A pentagon in the magnetic field B = 1.2

The vertices are (0, 0), (4, 0), (4, 4), (1, 4) and (0, 3). Bound the lowest eigenvalue λ₁ of the continuum (−i∇ − A)², with curl A = B and hard walls.

Bounds, including that on |A|, are rounded outwards (lower ones down, upper ones up). Percentages come from the printed bounds.

The flux is 1.2×15.5/2π = 2.96 quanta. Take A = B(−0.5y + 1, 0.5x − 1).

corner | A/B | squared
(0, 0) | (1, −1) | 2
(4, 0) | (1, 1) | 2
(4, 4) | (−1, 1) | 2
(1, 4) | (−1, −0.5) | 1.25
(0, 3) | (−0.5, −1) | 1.25

So |A| ≤ 1.42B, and by the triangle inequality no √λₙ moves faster than 1.42 per unit of B. If the bound so carried for level n exceeds Ritz value n − 1, Lehmann–Goerisch restores tight lower bounds below n. Each step thus spends at least one level. At B = 0, where Lehmann–Goerisch starts the chain from Liu's bound on a higher level, 1.2531 ≤ λ₁ ≤ 1.2532. Each row carries one bound to the next field, checks it against the Ritz value below it, and encloses λ₁ there.

at the old B | new B | carried bound | Ritz | λ₁
λ₁₈ ≥ 18.11 | 0.1 | (√18.11 − 0.142)² ≥ 16.92 | λ₁₇ ≤ 16.84 | 1.255 to 1.256
λ₁₇ ≥ 16.72 | 0.14 | (√16.72 − 0.0568)² ≥ 16.25 | λ₁₆ ≤ 16.18 | 1.258 to 1.259
λ₁₅ ≥ 15.96 | 0.21 | (√15.96 − 0.0994)² ≥ 15.17 | λ₁₄ ≤ 15.09 | 1.264 to 1.265
λ₁₄ ≥ 15.01 | 0.34 | (√15.01 − 0.1846)² ≥ 13.61 | λ₁₃ ≤ 13.45 | 1.282 to 1.283
λ₁₃ ≥ 13.40 | 0.4 | (√13.40 − 0.0852)² ≥ 12.78 | λ₁₂ ≤ 12.72 | 1.293 to 1.294
λ₁₂ ≥ 12.64 | 0.55 | (√12.64 − 0.213)² ≥ 11.17 | λ₁₁ ≤ 11.12 | 1.328 to 1.329
λ₁₀ ≥ 11.02 | 0.66 | (√11.02 − 0.1562)² ≥ 10.00 | λ₉ ≤ 9.923 | 1.361 to 1.362
λ₉ ≥ 9.892 | 0.75 | (√9.892 − 0.1278)² ≥ 9.104 | λ₈ ≤ 9.033 | 1.392 to 1.393
λ₈ ≥ 9.010 | 0.89 | (√9.010 − 0.1988)² ≥ 7.856 | λ₇ ≤ 7.819 | 1.447 to 1.448
λ₇ ≥ 7.800 | 1.03 | (√7.800 − 0.1988)² ≥ 6.729 | λ₆ ≤ 6.645 | 1.511 to 1.512
λ₆ ≥ 6.629 | 1.1 | (√6.629 − 0.0994)² ≥ 6.127 | λ₅ ≤ 6.060 | 1.546 to 1.547
λ₅ ≥ 6.052 | 1.2 | (√6.052 − 0.142)² ≥ 5.373 | λ₄ ≤ 4.767 | 1.59991 to 1.59995

After 12 steps with 696 quintic functions (2.6 s), 1.59991 ≤ λ₁ ≤ 1.59995, a width of 0.012% of the magnetic shift, which is about 1.59995 − 1.2531 = 0.34685. Also 2.506 ≤ λ₂ ≤ 2.507 and 3.892 ≤ λ₃ ≤ 3.893. The Landau bound λ₁ ≥ B reaches 75% of λ₁, and the diamagnetic bound, which is the field-free 1.2531, reaches 78%. Uncertified, the field-free state has the position covariance C ≈ [0.513, 0.017; 0.017, 0.513], so its shift B² det C/tr C ≈ 0.369 in the best linear gauge is 1.06 times the true one.